Temple and Lehmann bounds for the soft-core Coulomb potential in the s wave

In the continuum in three dimensions, H = −½∇² + V(r) in atomic units, with V(r) = −1/√(r² + 900). Bound the lowest level E with ℓ = 0, using N-term polynomials in r times r e^(−0.08r) or in r² times r e^(−0.002r²) as reduced radial functions. Errors are relative to the binding energy.

Bounds are rounded outwards (lower ones down, upper ones up), and Temple's parameter ρ is rounded down. Errors and the gap come from the printed numbers.

Temple's bound, E ≥ ⟨H⟩ − σ²/(ρ − ⟨H⟩) with σ² = ⟨H²⟩ − ⟨H⟩², follows from (H − E)(H − ρ) ≥ 0. It needs a ρ above ⟨H⟩ and no higher than the rest of this sector's spectrum. Interval arithmetic shows V ≥ −0.0130049 − 0.0000038808/sinh²(0.028r) − 0.0201105408 sech²(0.028r). That Pöschl–Teller potential, a constant plus ½[α²s(s − 1)/sinh²(αr) − α²b(b + 1) sech²(αr)] with α = 0.028, s = 0.99 and b = 6.68, adds ½[−α²(b − s − 2n)²] to that constant for n nodes. It therefore has its second level at −0.0130049 + ½[−(0.028·3.69)²] ≈ −0.018342, so take ρ = −0.0184. For reference, node counting gives −0.0255622324 < E < −0.0255622323. The tables give the N-term Ritz upper bound, that state's variance and Temple bound, and Lehmann's lower bound. Brackets give errors from the middle of the node count's interval.

For u = r e^(−0.08r), Hu/u = 0.08/r − 0.0032 − 1/√(900 + r²). ⟨1/r⟩ = 2/25 = 0.08 and ⟨1/√(900 + r²)⟩ ≈ 0.0281578, so ⟨H⟩ ≈ −0.0249578. The square is 0.0064/r² − 0.000512/r + 0.00001024 − 0.16/(r√(900 + r²)) + 0.0064/√(900 + r²) + 1/(900 + r²), so ⟨H²⟩ ≈ 0.00008192 − 0.00004096 + 0.00001024 − 0.00038863 + 0.00018021 + 0.00080890 ≈ 0.00065168 and σ² ≈ 0.00002879. Temple subtracts 0.00002879/0.006558 ≈ 0.004390.
With u normalized and ru added, the matrices of 1, H and H² are S ≈ [[1, 18.75], [18.75, 468.75]], H ≈ [[−0.0249578, −0.464816], [−0.464816, −10.5739]] and G ≈ [[0.000651682, 0.0113697], [0.0113697, 0.248834]]. From the unrounded entries, Ritz's equation is λ² + 0.0413207λ + 0.000408299 ≈ 0. Lehmann's bound, the best Temple bound in the span, is the root below ρ of det(G − ρH − λ(H − ρS)), here λ² − 0.0355114λ − 0.00159308 ≈ 0.
N | Ritz | its σ² | its Temple bound | Lehmann
1 | −0.02495 (2.4%) | 0.0000288 | −0.0294 (15%) | −0.0294 (15%)
2 | −0.02496 (2.4%) | 0.0000333 | −0.0301 (18%) | −0.02593 (1.4%)
3 | −0.025369 (0.76%) | 5.04×10⁻⁶ | −0.02610 (2.1%) | −0.025617 (0.21%)
4 | −0.0255366 (0.10%) | 1.595×10⁻⁶ | −0.02577 (0.81%) | −0.025614 (0.20%)
6 | −0.025550 (0.048%) | 1.82×10⁻⁶ | −0.02581 (0.97%) | −0.025574 (0.046%)
8 | −0.02556147 (0.0030%) | 2.674×10⁻⁸ | −0.0255653 (0.012%) | −0.0255646 (0.0093%)
At N = 8 (1.2 s), the Ritz state's innermost 1% of probability carries 24% of σ², and its outermost 1% carries 42%.

For u = r e^(−0.002r²), Hu/u = 0.006 − 0.000008r² − 1/√(900 + r²). ⟨r²⟩ = 375 and ⟨1/√(900 + r²)⟩ ≈ 0.028513823, so ⟨H⟩ ≈ −0.025513823. The square is 0.000036 − 0.000000096r² + 0.000000000064r⁴ − 0.012/√(900 + r²) + 0.000016r²/√(900 + r²) + 1/(900 + r²), so ⟨H²⟩ ≈ 0.0000360000 − 0.0000360000 + 0.0000150000 − 0.0003421659 + 0.0001570806 + 0.0008216411 ≈ 0.0006515558 and σ² ≈ 6.006×10⁻⁷. Temple subtracts (6.006×10⁻⁷)/0.007114 ≈ 0.00008443.
Adding r²u gives S ≈ [[1, 375], [375, 234375]], H ≈ [[−0.0255138, −9.44254], [−9.44254, −5180.78]] and G ≈ [[0.000651556, 0.238981], [0.238981, 118.137]]. From the unrounded entries, Ritz's equation is λ² + 0.04350586λ + 0.0004588787 ≈ 0. Lehmann's is λ² + 0.03945926λ + 0.0003549000 ≈ 0.
N | Ritz | its σ² | its Temple bound | Lehmann
1 | −0.0255138 (0.19%) | 6.01×10⁻⁷ | −0.025599 (0.14%) | −0.025599 (0.14%)
2 | −0.0255359 (0.10%) | 4.05×10⁻⁷ | −0.025593 (0.12%) | −0.025592 (0.12%)
3 | −0.02556079 (0.0056%) | 3.86×10⁻⁸ | −0.0255662 (0.016%) | −0.0255649 (0.010%)
4 | −0.02556171 (0.0020%) | 1.53×10⁻⁸ | −0.0255639 (0.0065%) | −0.0255637 (0.0057%)
6 | −0.025562213 (0.000076%) | 8.25×10⁻¹⁰ | −0.025562329 (0.00038%) | −0.025562321 (0.00035%)
8 | −0.0255622313 (4.1×10⁻⁶%) | 6.10×10⁻¹¹ | −0.0255622399 (0.000030%) | −0.0255622393 (0.000027%)
At N = 8 (1.1 s), the Ritz state's innermost 1% of probability carries 8% of σ², and its outermost 1% carries 29%. The node count's ρ = −0.01825 would take Lehmann's bound to −0.0255622391 (0.000026%).

With ρ = −0.0184, the tables give at best −0.0255622393 ≤ E ≤ −0.0255622313, a gap of 0.000031%.